Certified bond orders and charges of a C₁₂H₁₀ hydrocarbon with two pentagons in the Hubbard model

The molecule is C₁₂H₁₀, with the SMILES C=CC1=CC(=C2C=CC=C2)C=C1. Its 12 carbons, numbered in that order, have one π orbital each, and the 13 bonds are 1–2–…–10, 11–12, 3–12, 5–11 and 6–10. The Hamiltonian is H = −t Σ hᵢⱼ + U Σ nᵢ↑nᵢ↓, where hᵢⱼ = Σσ (c†ᵢσ cⱼσ + h.c.) hops along a bond. Here t = 1 and U = 3, so energies are in units of t.

Consider the lowest state of this finite lattice model with 12 π electrons and total spin S = Sᶻ = 0, or the equal mixture if there are several. We bound its expectation values of 12 local operators X, such as h₁₂, n₇, n₁↑n₁↓ and S₁·S₂. A bond's order is ⟨hᵢⱼ⟩/2.

Bounds are rounded outwards (lower ones down, upper ones up, after a tiny safety margin that can shift even round values). Ratios and percentages come from the printed numbers.

The Hückel levels are −2.344, −1.972, −1.345, −0.850, −0.618, −0.526, −0.225, 0.889, 1.322, 1.618, 1.921 and 2.128, so 12 free electrons close a shell below a gap of 0.301. Atom by atom, the frontier orbitals are (0.40, 0.21, −0.29, −0.62, −0.04, 0.18, 0.07, −0.14, −0.14, 0.07, 0.42, 0.26) at −0.526 and (0.36, 0.08, −0.34, 0.16, 0.38, −0.35, −0.23, 0.30, 0.30, −0.23, 0.27, −0.32) at −0.225. A Lanczos vector of spin 0 over 853,776 determinants shows that the lowest singlet has ⟨H⟩ ≤ −8.3962, against −6.9476 for the best determinant found, a correlation energy of 1.4486. So that singlet's ⟨X⟩ lies between the least and greatest values over all moments that obey its ceiling on ⟨H⟩, make ⟨A†B⟩ a positive semidefinite matrix, and have ⟨A†Z⟩ = 0 for Z = Σnᵢ − 12 and the total Sᶻ and S⁺. They are also invariant under spin rotations and the symmetry (7↔10, 8↔9). A and B run over 1, cᵢσ, nᵢ, nᵢ↑nᵢ↓, cᵢ↑cᵢ↓ and the spins Sᵢ and the families below, together with adjoints, spin-rotated images and i ↔ j.

level | added | moments | ⟨H⟩ ≥ | room under the ceiling | room/correlation energy | seconds for all X
1 | nᵢ↓cᵢ↑ on the 12 atoms | 496 | −9.6496 | 1.2534 | 87% | 7.3
2 | Sᶻᵢcⱼ↑ + S⁻ᵢcⱼ↓ on the 13 bonds | 1053 | −8.9238 | 0.5276 | 36% | 34
3 | c†ⱼ↓cᵢ↑cᵢ↓ on the 13 bonds | 1926 | −8.9113 | 0.5151 | 36% | 140
4 | stationarity conditions, ⟨[H, A†B]⟩ = 0, true of any eigenstate, for A and B of the form cᵢ↑ or nᵢ↓cᵢ↑ | 2045 | −8.9038 | 0.5076 | 35% | 200

Each end of each interval on ⟨X⟩ has its own verified certificate.

X | free electrons | level 1 | level 2 | level 3 | level 4 | symmetry-averaged trial state
h₁₂ | 1.669 | [−0.40, 2.01] | [0.26, 1.97] | [0.279, 1.961] | [0.387, 1.613] | 1.448
h₂₃ | 0.972 | [−0.60, 1.90] | [−0.09, 1.69] | [−0.076, 1.681] | [0.145, 1.489] | 0.793
h₃₄ | 1.380 | [−0.58, 1.95] | [−0.04, 1.82] | [−0.023, 1.807] | [0.093, 1.620] | 1.285
h₃,₁₂ | 0.722 | [−0.60, 1.93] | [−0.16, 1.72] | [−0.138, 1.706] | [0.064, 1.536] | 0.641
h₄₅ | 1.018 | [−0.58, 1.95] | [−0.13, 1.78] | [−0.107, 1.763] | [0.055, 1.595] | 0.770
h₁₂ − h₃,₁₂ | 0.947 | [−1.62, 2.26] | [−0.82, 1.77] | [−0.801, 1.752] | [−0.552, 1.427] | 0.807
n₅ | 0.857 | [0.34, 1.65] | [0.54, 1.42] | [0.557, 1.405] | [0.737, 1.222] | 0.945
n₇ | 1.112 | [0.57, 1.46] | [0.73, 1.31] | [0.736, 1.300] | [0.828, 1.171] | 1.029
n₁↑n₁↓ | 0.186 | [−0.01, 0.69] | [−0.01, 0.44] | [−0.001, 0.428] | [0.014, 0.286] | 0.099
n₃↑n₃↓ | 0.214 | [−0.01, 0.68] | [0.00, 0.47] | [0.001, 0.456] | [0.032, 0.335] | 0.151
S₁·S₂ | −0.261 | [−0.75, 0.75] | [−0.71, 0.10] | [−0.704, 0.078] | [−0.573, 0.052] | −0.486
S₃·S₁₂ | −0.049 | [−0.74, 0.74] | [−0.61, 0.20] | [−0.597, 0.187] | [−0.518, 0.175] | −0.076

No level proves that bond 1–2 has a higher order than 3–12, that the interaction lowers ⟨n₁↑n₁↓⟩, that the interaction lowers ⟨S₁·S₂⟩, that atom 7 has a negative π charge or that atom 5 has a positive π charge, as in the trial state. Subtracting level 4's intervals of h₁₂ and h₃,₁₂ would give [−1.149, 1.549], 1.36 times as wide as bounding the difference itself. Stationarity narrows the intervals by 12% for S₃·S₁₂ up to 43% for n₅.

A worse trial state raises the ceiling. At level 3 the interval for h₃,₁₂ then grows like this:

ceiling raised by | room | interval | width/√room
0 | 0.5151 | [−0.138, 1.706] | 2.6
0.5 | 1.0151 | [−0.504, 1.902] | 2.4
2 | 2.5151 | [−1.257, 2.001] | 2.1
8 | 8.5151 | [−2.001, 2.001] | 1.4

From the first row to the third, the width goes as the room to the power 0.36.